Casimir bounds for a Heisenberg magnet in a field on a graph of six sites and six bonds

Site i has spin sᵢ and spin vector Sᵢ (ħ = 1). Enclose the lowest eigenvalue E₀ of
  (a) H = 3S₁·S₂ + 3S₂·S₃ + 2S₂·S₄ − S₂·S₅ + 2S₄·S₅ − S₅·S₆ − 5Σᵢ Sᵢᶻ, with all spins 1/2
  (b) H = 5S₁·S₂ + 5S₂·S₃ + 2S₂·S₄ + 5S₂·S₅ + 2S₄·S₅ + 3S₅·S₆ − 15Σᵢ Sᵢᶻ, with all spins 1

Bounds are rounded outwards (lower ones down, upper ones up). Percentages come from the rounded numbers as printed.

(a) Giving each term its own lowest eigenvalue, E₀ ≥ −23. Larger blocks can do better, and the addition of angular momenta solves some of them.

If the spins of two groups of sites add up to p ≥ q, the scalar product of their spin vectors is at least −q(p + 1). Two groups of sites whose spins add up to p and q have, at total spin S, a scalar product of at least [S(S+1) − p(p+1) − q(q+1)]/2. When a block's field μ equals one of its allowed values of S, S(S+1)/2 − μS is least there. Allowing single bonds to take shares of the field, write H as the sum of the left sides in
  −S₂·S₅ ≥ −1/4
  −S₅·S₆ ≥ −1/4
  2(−S₁ᶻ) ≥ −1
  5(−S₃ᶻ) ≥ −5/2
  −S₄ᶻ ≥ −1/2
  3(−S₅ᶻ) ≥ −3/2
  5(−S₆ᶻ) ≥ −5/2
  3[S₁·S₂ − (S₁ + S₂)ᶻ] ≥ 3[(2 − 2·(3/4))/2 − 1] = −9/4
  3S₂·S₃ ≥ −3·(1/2)·(3/2) = −9/4
  2[S₂·S₄ − (S₂ + S₄)ᶻ] ≥ 2[(2 − 2·(3/4))/2 − 1] = −3/2
  2[S₄·S₅ − (S₄ + S₅)ᶻ] ≥ −3/2
The shared terms add up: −2 − 3 = −5 for S₁ᶻ; −1 − 2 − 2 = −5 for S₄ᶻ; −3 − 2 = −5 for S₅ᶻ, S₂ᶻ. So E₀ ≥ −16.

Allowing stars (a site with some of its neighbours), write H as the sum of the left sides in
  −S₂·S₅ ≥ −1/4
  −S₅·S₆ ≥ −1/4
  3(−S₅ᶻ) ≥ −3/2
  5(−S₆ᶻ) ≥ −5/2
  (1/3)S₂·S₄ ≥ −(1/3)·(1/2)·(3/2) = −1/4
  2[S₄·S₅ − (S₄ + S₅)ᶻ] ≥ −3/2
  (4/3)[S₂·(S₁ + S₃) − (3/2)(S₁ + S₂ + S₃)ᶻ] ≥ (4/3)[(15/4 − 3/4 − 2)/2 − 9/4] = −7/3
  (1/6)S₂·(S₁ + S₃ + S₄) ≥ −(1/6)·(1/2)·(5/2) = −5/24
  (3/2)[S₂·(S₁ + S₃ + S₄) − 2(S₁ + S₂ + S₃ + S₄)ᶻ] ≥ (3/2)[(6 − 3/4 − 15/4)/2 − 4] = −39/8
Here −3 − 2 = −5 for S₅ᶻ; 1/3 + 1/6 + 3/2 = 2 for S₂·S₄; −2 − (3/2)·2 = −5 for S₄ᶻ; 4/3 + 1/6 + 3/2 = 3 for S₁·S₂, S₂·S₃; −(4/3)·(3/2) − (3/2)·2 = −5 for S₂ᶻ, S₁ᶻ, S₃ᶻ. So E₀ ≥ −41/3 ≥ −13.6667. Allowing fully connected groups gains nothing.

For an upper bound, take the state with
  S₁ + S₃ + S₄ (spin 3/2) and S₂ coupled to spin 1 up, with scalar product −5/4 and ⟨S₁ᶻ⟩ = ⟨S₃ᶻ⟩ = ⟨S₄ᶻ⟩ = 5/12, ⟨S₂ᶻ⟩ = −1/4
  S₅ᶻ = S₆ᶻ = 1/2
In a group of sites at its largest spin p, Sᵢ acts as sᵢ/p times the group's spin, and an inner bond gives sᵢsⱼ. The moments follow from a rule: if spins p and q are coupled to total spin S with Sᶻ = S, the first has the mean z component [S(S+1) + p(p+1) − q(q+1)]/(2S + 2). A bond between separate factors of the state gives ⟨Sᵢᶻ⟩⟨Sⱼᶻ⟩. This gives ⟨H⟩ = 3·(−5/12) + 3·(−5/12) + 2·(−5/12) − (−1/4)·(1/2) + 2·(5/12)·(1/2) − 1/4 − 5·2 = −313/24 ≤ −13.0416.

Hence −13.6667 ≤ E₀ ≤ −13.0416, a gap of 4.8% of the trial energy's depth below the spectrum's mean (at 0). Numerically (uncertified) E₀ ≈ −13.1766, so the lower bound has 78% of the slack.

(b) Term by term, E₀ ≥ −134.

Allowing single bonds to take shares of the field, write H as the sum of the left sides in
  −S₅·S₆ ≥ −1
  10(−S₁ᶻ) ≥ −10
  10(−S₃ᶻ) ≥ −10
  9(−S₄ᶻ) ≥ −9
  7(−S₆ᶻ) ≥ −7
  5[S₁·S₂ − (S₁ + S₂)ᶻ] ≥ 5[(2 − 2·2)/2 − 1] = −10
  5[S₂·S₃ − (S₂ + S₃)ᶻ] ≥ −10
  2[S₂·S₄ − (S₂ + S₄)ᶻ] ≥ 2[(2 − 2·2)/2 − 1] = −4
  2S₂·S₅ ≥ −2·1·2 = −4
  3[S₂·S₅ − (S₂ + S₅)ᶻ] ≥ 3[(2 − 2·2)/2 − 1] = −6
  2[S₄·S₅ − 2(S₄ + S₅)ᶻ] ≥ 2[(6 − 2·2)/2 − 4] = −6
  4[S₅·S₆ − 2(S₅ + S₆)ᶻ] ≥ 4[(6 − 2·2)/2 − 4] = −12
Here −1 + 4 = 3 for S₅·S₆; −10 − 5 = −15 for S₁ᶻ, S₃ᶻ; −9 − 2 − 2·2 = −15 for S₄ᶻ; −7 − 4·2 = −15 for S₆ᶻ; −5 − 5 − 2 − 3 = −15 for S₂ᶻ; 2 + 3 = 5 for S₂·S₅; −3 − 2·2 − 4·2 = −15 for S₅ᶻ. So E₀ ≥ −89.

Allowing stars, write H as the sum of the left sides in
  −S₁ᶻ ≥ −1
  −S₃ᶻ ≥ −1
  3(−S₄ᶻ) ≥ −3
  7(−S₆ᶻ) ≥ −7
  2S₂·S₅ ≥ −4
  S₂·S₅ − (S₂ + S₅)ᶻ ≥ (2 − 2·2)/2 − 1 = −2
  S₅·S₆ − 2(S₅ + S₆)ᶻ ≥ (6 − 2·2)/2 − 4 = −3
  S₂·(S₁ + S₃) − 2(S₁ + S₂ + S₃)ᶻ ≥ (6 − 2 − 6)/2 − 4 = −5
  2[S₂·(S₁ + S₃ + S₄) − 3(S₁ + S₂ + S₃ + S₄)ᶻ] ≥ 2[(12 − 2 − 12)/2 − 9] = −20
  2[S₂·(S₁ + S₃ + S₅) − 3(S₁ + S₂ + S₃ + S₅)ᶻ] ≥ −20
  2[S₅·(S₄ + S₆) − 3(S₄ + S₅ + S₆)ᶻ] ≥ 2[(12 − 2 − 6)/2 − 9] = −14
Here −1 − 1·2 − 2·3 − 2·3 = −15 for S₁ᶻ, S₃ᶻ, S₂ᶻ, S₅ᶻ; −3 − 2·3 − 2·3 = −15 for S₄ᶻ; −7 − 1·2 − 2·3 = −15 for S₆ᶻ; 2 + 1 + 2 = 5 for S₂·S₅; 1 + 2 = 3 for S₅·S₆; 1 + 2 + 2 = 5 for S₁·S₂, S₂·S₃. So E₀ ≥ −80. Allowing fully connected groups gains nothing.

For an upper bound, take the state with
  S₁ + S₃ + S₅ (spin 3) and S₂ coupled to spin 2 up, with scalar product −4 and ⟨S₁ᶻ⟩ = ⟨S₃ᶻ⟩ = ⟨S₅ᶻ⟩ = 8/9, ⟨S₂ᶻ⟩ = −2/3
  S₄ᶻ = S₆ᶻ = 1
This gives ⟨H⟩ = 5·(−4/3) + 5·(−4/3) + 2·(−2/3) + 5·(−4/3) + 2·(8/9) + 3·(8/9) − 15·4 = −692/9 ≤ −76.8888.

Hence −80 ≤ E₀ ≤ −76.8888, a gap of 4.0% of the trial energy's depth below the spectrum's mean (at 0). Numerically E₀ ≈ −77.2050, so the lower bound has 90% of the slack.